Bounds on the spread of a 15a′ hole in HSeP

HSeP lies in the yz plane, with z pointing from Se to P and H on the +y side. It has Se–H = 1.52 Å, Se–P = 2.11 Å and ∠HSeP = 107°. Ĥ is the Coulomb Hamiltonian of 12 electrons (38 more are frozen) in 9 orbitals: 15a′² 16a′² 17a′² 18a′² 6a″² 19a′² of Hartree–Fock (RHF) in cc-pVDZ, and the 3 virtual combinations closest to the STO-3G space. Its rounded integrals define a finite-basis problem, not the continuum one. Energies are in eV, with totals counted from E(RHF) = −2741.078 Eh. The Fock levels are 15a′ −26.49 (72% on Se), 16a′ −19.47 (60% on P), 17a′ −14.29 (53% on Se), 18a′ −11.62 (54% on Se), 6a″ −10.89 (85% on Se), 19a′ −8.24 (88% on P), 7a″ 2.24 (85% on P), 20a′ 7.90 (56% on P) and 21a′ 8.23 (49% on Se). Percentages are uncertified weights of orbitals on atoms and, below, of vectors in excitations i → a of the RHF determinant (only the largest are listed).

ψ is the lowest of 1316 ¹A′ states (in Cs). An electron is suddenly removed from 15a′. Bound the probability F(t) that the ion is left less than t above ψ, from k Lanczos steps on the normalized hole state. Their diagonal and off-diagonal elements a_k and b_k are fixed by its first 2k energy moments (ψ comes from an untimed, verified diagonalization). Bounds are rounded outwards. Widths are taken from the printed bounds; other table entries, intermediate steps and diagnostics use unrounded values.

The 15a′ spin orbital has occupation 0.9973, and its hole spreads over 3080 ²A′ states with mean a₁ = 26.615, against Koopmans' 26.49. The variance, b₁² = 4.440², is 13% 16a′ 6a″ → 7a″, 11% 15a′ 17a′ → 21a′ and 11% 15a′ 18a′ → 20a′. By Cantelli, F(19) ≤ 4.440²/(4.440² + 7.615²) ≈ 0.254 and F(43) ≥ 16.385²/(4.440² + 16.385²) ≈ 0.931.

With a₂ = 35.341 and b₂ = 10.183, the orthonormal polynomials at t = 31 are p₁ = 4.385/4.440 = 0.9876 and p₂ = (−4.341×0.9876 − 4.440)/10.183 = −0.8570. So a line at 31 can hold at most 1/(1 + 0.9876² + 0.8570²) ≈ 0.370. It does so when the Lanczos matrix is extended to 3×3 with the diagonal element 31 − 10.183×0.9876/(−0.8570) ≈ 42.7, which gives the rounded weights 0.6187 at 23.5, 0.3691 at 31 and 0.0122 at 50.2. By the Chebyshev–Markov–Stieltjes inequalities, its weight below t, without and with that line, encloses the true one: F(31) is in [0.618, 0.988]. No gap is needed.

The chain goes on with (a, b) = (40.2, 15.0), (46.8, 19.7), …, and 32 steps take 300 ms. The table bounds F(t), and its last row the most that any cell of a fine partition of the energy axis can hold:
t | k = 1 | k = 2 | k = 4 | k = 8 | k = 16 | k = 32
19 | [0, 0.254] | [0, 0.108] | [0, 0.066] | [0, 0.043] | [0.001, 0.029] | [0.003, 0.013]
23 | [0, 0.602] | [0, 0.509] | [0, 0.482] | [0.004, 0.423] | [0.017, 0.357] | [0.061, 0.265]
25 | [0, 0.884] | [0, 0.880] | [0.039, 0.796] | [0.084, 0.732] | [0.138, 0.661] | [0.194, 0.575]
27 | [0.007, 1] | [0.164, 0.956] | [0.225, 0.933] | [0.307, 0.897] | [0.383, 0.857] | [0.527, 0.781]
29 | [0.223, 1] | [0.443, 0.976] | [0.484, 0.965] | [0.563, 0.944] | [0.646, 0.916] | [0.701, 0.889]
31 | [0.493, 1] | [0.618, 0.988] | [0.675, 0.978] | [0.737, 0.962] | [0.784, 0.947] | [0.836, 0.926]
35 | [0.780, 1] | [0.791, 1] | [0.851, 0.992] | [0.879, 0.985] | [0.906, 0.976] | [0.923, 0.967]
43 | [0.931, 1] | [0.950, 1] | [0.961, 1] | [0.971, 0.999] | [0.977, 0.997] | [0.982, 0.995]
any one line | ≤ 1 | ≤ 0.92 | ≤ 0.79 | ≤ 0.66 | ≤ 0.54 | ≤ 0.43

Diagonalization (uncertified) finds the main lines 0.058 at 23.04 (28% 18a′ 6a″ 19a′ → 7a″ 21a′), 0.14 at 25.23 (13% 15a′ hole), 0.083 at 25.32 (19% 16a′ 19a′ → 21a′) and 0.041 at 26.89 (13% 17a′ 18a′ 6a″ → 7a″ 21a′). The widest interval left, at t = 25, is 0.23 eV from the line at 25.23. At k = 32, the moments prove that no state of the ion holds half of the 15a′ hole, so the orbital picture fails for it.

For each hole, the same bounds on F at a window's two ends bound the weight in it:
hole | occupation | a₁ | b₁ | k | heaviest Ritz line | window | weight in it
15a′ | 0.997 | 26.62 | 4.44 | 32 | 0.423 at 25.55 | 24 to 28 | [0.249, 0.712]
16a′ | 0.991 | 19.60 | 4.42 | 32 | 0.533 at 18.30 | 16 to 20 | [0.485, 0.727]
17a′ | 0.987 | 14.68 | 4.24 | 32 | 0.651 at 13.43 | 11 to 15 | [0.802, 0.842]
18a′ | 0.987 | 11.89 | 3.87 | 32 | 0.844 at 11.05 | 9 to 13 | [0.936, 0.947]
6a″ | 0.980 | 11.25 | 3.25 | 32 | 0.942 at 10.64 | 9 to 13 | [0.956, 0.957]
19a′ | 0.989 | 8.13 | 3.52 | 32 | 0.921 at 7.29 | 5 to 9 | [0.920, 0.921]